Ground-state phase diagram of the Ising model on the body-centred tetragonal lattice

The infinite body-centred tetragonal lattice consists of the integer points (x, y, z) with all three coordinates even or all odd, with metric R² = x² + y² + 3z². Each site has a spin σ = ±1, and H = Σ J σᵢσⱼ + Σ Y σᵢσⱼσₖσₗ, counting each pair once, with couplings labelled by symmetry class. Y acts on every image of the tetrahedron (0,0,0), (2,0,0), (0,2,0), (1,1,1) (8 per site).

class | R² | example | pairs per site
1 | 4 | (0,0,0) to (2,0,0) | 2
2 | 5 | (0,0,0) to (1,1,1) | 4
3 | 8 | (0,0,0) to (2,2,0) | 2

Bound the ground-state energy per site, E₀, for all real J₁, J₂, J₃ and Y.

With spatial averages C = ⟨σᵢσⱼ⟩ and U = ⟨σᵢσⱼσₖσₗ⟩, the energy per site is E = 2J₁C₁ + 4J₂C₂ + 2J₃C₃ + 8YU. An inequality that holds in every state of a small cluster can be averaged over all the cluster's symmetry images. That makes it a linear constraint on these moments in any configuration, periodic or not. Below, a, b, c, … are the values on a cluster's sites, in order, and brackets give the classes of their pairs.

On the tetrahedron a (0,0,0), b (2,0,0), c (0,2,0), d (1,1,1), add these lines, whose means follow the arrows:
  −ad → −C₂
  −bc → −C₃
  abcd → U
Over 2⁴ states the least sum is −1, so L₁ = 1 − C₂ − C₃ + U ≥ 0.
On the sites of L₁, add:
  ad → C₂
  −bc → −C₃
  −abcd → −U
Over 2⁴ states the least sum is −1, so L₂ = 1 + C₂ − C₃ − U ≥ 0.
On the tetrahedron a (0,0,0), b (2,0,0), c (0,2,0), d (1,1,1) [ab, ac in class 1; ad, bd, cd in 2; bc in 3; abcd in U], ⟨(1−a)(1+b)(1+c)(1−d) + (1+a)(1−b)(1−c)(1+d)⟩ = 2 − 4C₁ − 2C₂ + 2C₃ + 2U, so L₃ = 1 − 2C₁ − C₂ + C₃ + U ≥ 0.
On the sites of L₃, ⟨(1−a)(1+b)(1+c)(1+d) + (1+a)(1−b)(1−c)(1−d)⟩ = 2 − 4C₁ + 2C₂ + 2C₃ − 2U, so L₄ = 1 − 2C₁ + C₂ + C₃ − U ≥ 0.
On the sites of L₃, ⟨(1−a)(1−b)(1−c)(1+d) + (1+a)(1+b)(1+c)(1−d)⟩ = 2 + 4C₁ − 6C₂ + 2C₃ − 2U, so L₅ = 1 + 2C₁ − 3C₂ + C₃ − U ≥ 0.
On the sites of L₃, ⟨(1−a)(1−b)(1−c)(1−d) + (1+a)(1+b)(1+c)(1+d)⟩ = 2 + 4C₁ + 6C₂ + 2C₃ + 2U, so L₆ = 1 + 2C₁ + 3C₂ + C₃ + U ≥ 0.
On a (0,0,0), b (2,0,0), c (0,2,0), d (2,2,0), e (1,1,1), add:
  2(ab + ac + bd + cd) → 8C₁
  −(ae + be + ce + de) → −4C₂
  2(ad + bc) → 4C₃
  −3(abce + abde + acde + bcde) → −12U
Over 2⁵ states the least sum is −4, so L₇ = 1 + 2C₁ − C₂ + C₃ − 3U ≥ 0.
On the sites of L₇, add:
  2(ab + ac + bd + cd) → 8C₁
  ae + be + ce + de → 4C₂
  2(ad + bc) → 4C₃
  3(abce + abde + acde + bcde) → 12U
Over 2⁵ states the least sum is −4, so L₈ = 1 + 2C₁ + C₂ + C₃ + 3U ≥ 0.

These enclose a polytope with 6 vertices. As E is linear, its least value at a vertex bounds E₀ from below.

vertex | k with Lₖ = 0 | C₁ | C₂ | C₃ | U | E
I | 1, 2, 3, 4, 5, 7 | 1 | 1 | 1 | 1 | 2J₁ + 4J₂ + 2J₃ + 8Y
II | 1, 2, 3, 4, 6, 8 | 1 | −1 | 1 | −1 | 2J₁ − 4J₂ + 2J₃ − 8Y
III | 3, 4, 5, 6, 7, 8 | 0 | 0 | −1 | 0 | −2J₃
IV | 1, 2, 5, 6, 7, 8 | −1 | 0 | 1 | 0 | 2J₃ − 2J₁
V | 1, 3, 5, 8 | 0 | 1/2 | 0 | −1/2 | 2J₂ − 4Y
VI | 2, 4, 6, 7 | 0 | −1/2 | 0 | 1/2 | 4Y − 2J₂

Periodic structures realize these:
I: σ = +1 everywhere.
II: σ = −1 only where x ≡ 0 mod 2 (2-site cell).
III: σ = −1 only where x − z ≡ 0 mod 4 (2-site cell).
IV: σ = −1 only where x − y ≡ 0 mod 4 (2-site cell).
V: σ = −1 only where x − y ≡ 0, 2 mod 8 (4-site cell).
VI: σ = −1 only where 3x − y ≡ 0, 2 mod 8 (4-site cell).

As all 6 are realized, the bound is always exact. A realized vertex is a ground state wherever no adjacent vertex (in brackets) is lower, for example:
IV: J₁ + J₂ + 2Y ≥ 0 (I), J₁ ≥ J₂ + 2Y (II), J₁ ≥ 2J₃ (III), J₁ + J₂ ≥ J₃ + 2Y (V), J₁ + 2Y ≥ J₂ + J₃ (VI).
V: J₁ + J₂ + J₃ + 6Y ≥ 0 (I), J₁ + J₃ ≥ 3J₂ + 2Y (II), 2Y ≥ J₂ + J₃ (III), J₃ + 2Y ≥ J₁ + J₂ (IV).
VI: J₁ + 3J₂ + J₃ + 2Y ≥ 0 (I), J₁ + J₃ ≥ J₂ + 6Y (II), J₂ ≥ J₃ + 2Y (III), J₂ + J₃ ≥ J₁ + 2Y (IV).

The last table starts from the box in which each moment has its own range, and admits the Lₖ by cluster size. It counts the region's vertices and those that a structure realizes. The searches whose results were kept took 0.2 s, with candidate clusters and inequalities already listed.

inequalities | vertices | realized | relative volume
none | 16 | 2 | 24.0
up to 4 sites | 6 | 4 | 1.33
up to 5 sites | 6 | 6 | 1.00